A spin glass with local fields on the square lattice, repeating every 16 sites

The infinite square lattice consists of the integer points (x, y), with metric R² = x² + y². Spins σ = ±1 have H = −Σ J σσ′ − Σ η σ, with bonds on the pairs at R² = 1. The couplings have periods (4,0) and (0,4). Counting x from 0 along each row, the rows y = 0 to 3 of a cell are abcd, efgh, ijkl, mnop. Two letters name a bond, which may cross into the next cell. Unless listed, J = 1 and η = 0.

Sample 1: J = −1 on ad, am, bc, bn, cd, eh; η = 1 on f; η = −2 on d, k; η = 2 on e, l, m, o.
Sample 2: J = −1 on ab, ae, bn, gk, ko; η = −1 on a, e, i; η = −2 on o.
Sample 3: J = −1 on fg, fj; η = 1 on n; η = −2 on e, k; η = 2 on p.
Sample 4: J = −1 on ab, gh, ij, op; η = −1 on e, i; η = 1 on b; η = −2 on d; η = 2 on g.

Bound each sample's ground-state energy per cell, E₀, over all configurations of the infinite lattice.

Per cell, E = −S + 2W, where S is the sum of the strengths |J| and |η|, and W is that sum over the broken (positive) terms. A loop with a negative product of J, or a path [a…b] with a negative product of J and its two end fields, must break one of these terms. If such loops and paths are weighted so that those through each term add to at most its strength, their total weight is at most W. Those tried here repeat no letter, paths have at most 6 terms, and loops must close in the infinite lattice.

Sample 1 has S = 45. Its shortest candidates have 3 terms ([kl], [ko]), and the best weights give W ≥ 2. Breaking kl, ko in every cell would pay for these, but gives bcgf no break. Allowing up to 4, 5, 6 terms (15, 42, 122 candidates) gives 6, 7, 8.
The certificate puts weight 1 on [ko], [kl], cdhg, ehli, [dpl], [dam], [fbco], [eabnm]. So E₀ ≥ −45 + 2·8 = −29.
Setting σ = −1 only on d, h breaks am, bc, bn, dp, gh, hl, k (a single letter is a field), so W = 8 and E₀ = −29. The shortest loops and paths proved 25% of W. A ground state can break terms with spare strength only at zero density, and here these are ef, fg, fj, gk, ij, im, jk, jn, mp, no, op, e.

Sample 2 has S = 37. Its shortest candidate has 3 terms ([ae]), and the best weights give W ≥ 1. Breaking ae in every cell would pay for it, but gives bcon no break. Allowing up to 4, 5 terms (8, 13 candidates) gives 4, 5.
The certificate puts weight 1 on adhe, bcon, fgkj, klpo, [abfe]. So E₀ ≥ −37 + 2·5 = −27.
Setting σ = +1 only on k breaks ab, ae, bn, jk, kl, so W = 5 and E₀ = −27. The shortest loops and paths proved 20% of W. Strength is spare on am, cd, cg, dp, ei, gh, hl, ij, il, im, jn, mn, mp, i, o.

Sample 3 has S = 39. Its shortest candidates have 4 terms ([kjn], [klp], [kon], [kop], bcgf, efji), and the best weights give W ≥ 4. Breaking bc, ef, k in every cell would pay for these, but gives [eimn] no break. Allowing up to 5 terms (19 candidates) gives 5.
The certificate puts weight 1 on bcgf, efji, [kon], [klp], [ehdp]. So E₀ ≥ −39 + 2·5 = −29.
Setting σ = −1 on the whole cell breaks fg, fj, n, p, so W = 5 and E₀ = −29. The shortest loops and paths proved 80% of W. Strength is spare on ab, ad, ae, am, bn, cd, co, gh, gk, hl, il, im, jk, jn, mn, mp, op, e.

Sample 4 has S = 39. Its shortest candidates have 4 terms ([bcd], [bfe], [dcg], [efg], abfe, abnm, cdhg, cdpo, efji, ghlk, ijnm, klpo), and the best weights give W ≥ 4.
The certificate puts weight 1 on abnm, efji, klpo, [bcd]. So E₀ ≥ −39 + 2·4 = −31.
Setting σ = −1 only on a, d, e, h, i, l, m, p breaks cd, ef, kl, mn, so W = 4 and E₀ = −31. Strength is spare on ad, ae, bf, cg, co, dh, dp, eh, fg, gh, gk, hl, il, im, jk, jn, mp, no, d, e, g, i.

All this took 0.1 s, with the cell's loops and paths already listed.